An electron in a layer with image forces and an electric field: local-energy bounds

In effective atomic units, H = −½ d²/dz² − 0.25/z + 0.25z acts in the 1D continuum region 0 < z < 3, with ψ = 0 on both walls. The 1/z term is the attraction to an image charge. The electric force is 0.25, towards the left wall. Bound E, the lowest level, from both sides.

Bounds, including intermediate ones, are rounded outwards (lower ones down, upper ones up). Gaps and shortfalls come from the printed numbers.

The term 0.25z is at least 0. Removing the wall at z = 3 lowers every level, to the Coulomb level n = 1, so E ≥ −0.25²/(2·1²) = −0.03125. A share 0.24 of the kinetic energy holds −0.25/z above its level n = 1, −0.03125/0.24. The other 0.76 sees the empty cavity, whose lowest level exceeds 0.5483, so E ≥ 0.76·0.5483 − 0.03125/0.24 ≥ 0.2864. The tangent 0.25/z ≤ (3/32)/z² + 1/6 turns the empty cavity's Bessel order 1/2 into 1/4. That function's first positive zero exceeds 2.78, so E ≥ 2.78²/18 − 1/6 ≥ 0.2626.

Put z = 3x and write ψ = f(x). On 0 < x < 1,
  Hf = [−2x f″ − (3 − 27x²)f]/(36x).
The boundary conditions are f(0) = 0 and f(1) = 0. If f > 0 inside, E lies between the extremes of the local energy e = Hf/f (Barta). For e to stay finite, f needs f″(0) = −(3/2)f′(0) and f″(1) = 0.

For f = a₀ + a₁x + a₂x² + a₃x³ + a₄x⁴ that means a₀ = 0, 3a₁ + 4a₂ = 0, a₀ + a₁ + a₂ + a₃ + a₄ = 0 and a₂ + 3a₃ + 6a₄ = 0, so f = 4x − 3x² − 3x³ + 2x⁴ = x(1 − x)(4 + x − 2x²). Then e = (15 + 38x + 9x² − 18x³)/(48 + 12x − 24x²), which is least at x = 0 and greatest at x = 1, so 0.3125 ≤ E ≤ 11/9.

Degree 6 allows:
  f = x(1 − x)(4 + x − 7x² + 5x³ − x⁴) = 4x − 3x² − 8x³ + 12x⁴ − 6x⁵ + x⁶,
  f′ = 4 − 6x − 24x² + 48x³ − 30x⁴ + 6x⁵,
  f″ = −6 − 48x + 144x² − 120x³ + 30x⁴,
  36x·Hf = 105x² − 156x³ + 123x⁴ − 258x⁵ + 321x⁶ − 162x⁷ + 27x⁸,
  e = (35 − 17x + 24x² − 62x³ + 45x⁴ − 9x⁵)/(48 + 12x − 84x² + 60x³ − 12x⁴).
Expand both polynomials in x^j(1 − x)^(5 − j):
j | numerator | denominator | ratio
0 | 35 | 48 | 0.729
1 | 158 | 252 | 0.627
2 | 306 | 444 | 0.689
3 | 258 | 360 | 0.717
4 | 100 | 144 | 0.694
5 | 16 | 24 | 0.667
The denominators are positive, so f has no other zero and e is a weighted mean of the ratios. Rows 1 and 0, rounded outwards, prove 0.626 ≤ E ≤ 0.730. Subdivision sharpens that to 0.666 ≤ E ≤ 0.730, with e least at x = 1.

Degree 10 does better:
  f = x(1 − x)(208 + 52x − 336x² + 107x³ + 213x⁴ − 182x⁵ + 25x⁶ + 24x⁷ − 8x⁸) = 208x − 156x² − 388x³ + 443x⁴ + 106x⁵ − 395x⁶ + 207x⁷ − x⁸ − 32x⁹ + 8x¹⁰,
  f′ = 208 − 312x − 1164x² + 1772x³ + 530x⁴ − 2370x⁵ + 1449x⁶ − 8x⁷ − 288x⁸ + 80x⁹,
  f″ = −312 − 2328x + 5316x² + 2120x³ − 11850x⁴ + 8694x⁵ − 56x⁶ − 2304x⁷ + 720x⁸,
  36x·Hf = 5124x² − 3852x³ − 9781x⁴ + 12906x⁵ − 4242x⁶ + 2353x⁷ − 6054x⁸ + 4245x⁹ − 51x¹⁰ − 864x¹¹ + 216x¹²,
  e = (5124 + 1272x − 8509x² + 4397x³ + 155x⁴ + 2508x⁵ − 3546x⁶ + 699x⁷ + 648x⁸ − 216x⁹)/(7488 + 1872x − 12096x² + 3852x³ + 7668x⁴ − 6552x⁵ + 900x⁶ + 864x⁷ − 288x⁸).
Expand both polynomials in x^j(1 − x)^(9 − j):
j | numerator | denominator | ratio
0 | 5124 | 7488 | 0.68429
1 | 47388 | 69264 | 0.68416
2 | 186131 | 272448 | 0.68318
3 | 410866 | 600588 | 0.68411
4 | 564704 | 825084 | 0.68442
5 | 506087 | 740736 | 0.68322
6 | 299809 | 438876 | 0.68313
7 | 114005 | 166680 | 0.68398
8 | 25326 | 37080 | 0.68301
9 | 2532 | 3708 | 0.68285
Rows 9 and 4, rounded outwards, prove 0.68284 ≤ E ≤ 0.68443.

The next level is Δ ≈ 1.63 higher. Polynomials fitted to flatten e about a numerical solution's energy, checked exactly, give:
degree | lower | upper | gap/Δ | seconds
6 | 0.667 | 0.708 | 0.025 | 0.01
8 | 0.6831 | 0.6843 | 7.4e-4 | 0.01
10 | 0.683706 | 0.683770 | 3.9e-5 | 0.02
12 | 0.68373761 | 0.68373855 | 5.8e-7 | 0.02

At E ≈ 0.6837 the eigenfunction's series begins x − 0.75x² − 1.86x³ + 2.13x⁴ + 0.481x⁵, and f/208 begins x − 0.75x² − 1.87x³ + 2.13x⁴ + 0.510x⁵. The printed f of degree 10 has ⟨z⟩ ≈ 1.338, against 1.339 for the eigenfunction (both uncertified). Its bounds are 9.8e-4 Δ apart, while its mean energy is only 9.5e-9 Δ above E (from unrounded values). The comparison bounds fall short of the best upper bound by 0.44 Δ (free atom), 0.24 Δ (shared kinetic energy) and 0.26 Δ (inverse-square tangent).

The lowest level of H + gz is concave in g, with slope ⟨z⟩. Local-energy bounds put it above 0.697105 at g = 0.01, above 0.670335 at g = −0.01 and below 0.683739 at g = 0. The two chords give 1.3366 ≤ ⟨z⟩ ≤ 1.3404.